Forces and potentials from energy bounds for ¹A′ and ³A′ in BeLiH⁶⁺ (isosceles triangle with apex angle 120°, R = 1 bohr)

Two electrons move in the continuum around fixed nuclei: Be and Li are each a distance R from H, at an angle of 120°, where R = 1. In atomic units Ĥ = h₁ + h₂ + 1/r₁₂, with h = −∇²/2 − 4/r_Be − 1/r_H − 3/r_Li. Energies omit the nuclear repulsion, 3/1 + 4/1 + 12/1.732 ≈ 13.928. The point group is Cs, with Be at (0.76, 0, 0), H at (−0.14, −0.43, 0) and Li at (−0.97, 0.14, 0). In each of the sectors ¹A′ (totally symmetric) and ³A′, the levels are E₀ ≤ E₁ ≤ …, with each multiplet counted once. What does an enclosure of E₀ prove about the exact state?

Bounds are rounded outwards (lower ones and ρ down, upper ones up), and the factor 2λ + 2c − s is rounded up. Relative widths come from the printed numbers.

Certified lower bounds on the levels of h include −10.782 (1a′), −7.951 (2a′), −5.363 (3a′) and −4.578 (4a′). Their sums bound the levels of Ĥ, as the repulsion is positive. Bazley's projection, 1/r₁₂ ≥ (Q r₁₂ Q)⁻¹ with Q spanned by the pairs of 22 orbitals, restores part of it:

sector | some low configurations without repulsion | Bazley's E₀ ≥ | Bazley's E₁ ≥
¹A′ | (1a′)² −21.564, 1a′ 2a′ −18.733, 1a′ 3a′ −16.145 | −19.490 | −18.054
³A′ | 1a′ 2a′ −18.733, 1a′ 3a′ −16.145, 1a′ 4a′ −15.360 | −18.101 | −15.257

A normalized ψ of K correlated Gaussians has λ = ⟨Ĥ⟩ and r = (Ĥ − λ)ψ. Even with half its kinetic energy, h is certified to stay above −22. So with T the electrons' kinetic energy and any s > 0, Ĥ + c ≥ (T + s)/2 for c = 44 + s/2. Given ρ ≤ E₁ and μ ≥ ⟨r|(Ĥ + c)⁻¹|r⟩, the weighted Temple inequality bounds λ − E₀ by ε = μ(ρ + c)/(ρ − λ). Where Bazley's bound on E₀ is closer, ε is the distance to that. The part χ of ψ orthogonal to the exact state lies above ρ and has ⟨χ|Ĥ − E₀|χ⟩ ≤ ε, so ‖χ‖² ≤ b = ε/(ρ − λ) and ⟨χ|T|χ⟩ ≤ τ = 2ε + (2λ + 2c − s)b. By hydrogen's inequality ⟨χ|1/r|χ⟩ ≤ ‖χ‖‖∇χ‖, its 1/r₁₂ is at most √(bτ), and its Σ1/r over both electrons twice that. For an operator A ≥ 0, √⟨A⟩ obeys the triangle inequality, so the exact mean lies between the two values (√⟨ψ|A|ψ⟩ ± √⟨χ|A|χ⟩)², once the larger is divided by 1 − b. Each step is rounded outwards, with μ covering the rounding of λ, and each ± has one more unit in its last digit for the rounding of the root before it.

¹A′ has ρ = −18.054, s = 10 and c = 49. Some smaller bases give:

K | λ | μ | ε | b | τ | √(T in ψ) ± √τ | exact T
32 | −19.2619 | 0.00356 | 0.0913 | 0.0756 | 3.93 | 3.63 ± 2.00 | [2, 35]
64 | −19.2632 | 0.000477 | 0.0123 | 0.0102 | 0.530 | 3.627 ± 0.730 | [8, 20]
128 | −19.26345 | 4.70×10⁻⁵ | 0.00121 | 0.00101 | 0.0524 | 3.627 ± 0.230 | [11.5, 14.9]

At K = 256 (20 s), λ = −19.263467 and μ = 5.42×10⁻⁶. Rounding up, ε = 0.000139, b = 0.000139/1.209467 = 0.000115, τ = 2·0.000139 + 49.48·0.000115 = 0.00597 and √(bτ) = 0.000829.

A | mean in ψ | its root ± √(bound in χ) | exact mean | relative width
T | 13.15573 | 3.6271 ± 0.0774 | [12.6, 13.8] | 9.1%
1/r₁₂ | 2.07786 | 1.4415 ± 0.0289 | [1.99, 2.17] | 8.7%
Σ1/r_Be | 7.12518 | 2.6693 ± 0.0409 | [6.90, 7.35] | 6.3%
Σ1/r_H | 2.15814 | 1.4691 ± 0.0409 | [2.03, 2.29] | 12%
Σ1/r_Li | 1.27939 | 1.1311 ± 0.0409 | [1.18, 1.38] | 16%

³A′ has ρ = −15.257, s = 10 and c = 49. Some smaller bases give:

K | λ | μ | ε | b | τ | √(T in ψ) ± √τ | exact T
32 | −18.0766 | 0.00457 | 0.0244 | 0.00866 | 0.498 | 3.523 ± 0.707 | [7, 19]
64 | −18.07847 | 0.000522 | 0.00625 | 0.00222 | 0.128 | 3.523 ± 0.359 | [10.0, 15.2]
128 | −18.078670 | 5.54×10⁻⁵ | 0.000663 | 0.000235 | 0.0136 | 3.523 ± 0.118 | [11.5, 13.3]

At K = 256 (21 s), λ = −18.0786905 and μ = 7.86×10⁻⁶. Rounding up, ε = 0.0000940, b = 0.0000940/2.8216905 = 3.34×10⁻⁵, τ = 2·0.0000940 + 51.85·3.34×10⁻⁵ = 0.00192 and √(bτ) = 0.000254.

A | mean in ψ | its root ± √(bound in χ) | exact mean | relative width
T | 12.41434 | 3.5234 ± 0.0440 | [12.10, 12.73] | 5.1%
1/r₁₂ | 0.62866 | 0.7929 ± 0.0161 | [0.603, 0.655] | 8.3%
Σ1/r_Be | 4.61897 | 2.1492 ± 0.0227 | [4.52, 4.72] | 4.3%
Σ1/r_H | 2.16132 | 1.4701 ± 0.0227 | [2.09, 2.23] | 6.5%
Σ1/r_Li | 3.49483 | 1.8694 ± 0.0227 | [3.41, 3.59] | 5.2%

The total energy E is E₀ ∈ [λ − ε, λ] plus the centres' own [13.9282, 13.9283]. The virial theorem gives the force on a uniform stretch, −R dE/dR = E + ⟨T⟩:

state | E | E + ⟨T⟩ | dE/dR | the frame tends to
¹A′ | [−5.3355, −5.3351] | [7.2645, 8.4649] | [−8.5, −7.2] | expand
³A′ | [−4.1506, −4.1503] | [7.9494, 8.5797] | [−8.58, −7.94] | expand

The exact means are ordered (with overlapping ones in braces) as follows.
T: {³A′, ¹A′}
1/r₁₂: ³A′ < ¹A′
Σ1/r_Be: ³A′ < ¹A′
Σ1/r_H: {¹A′, ³A′}
Σ1/r_Li: ¹A′ < ³A′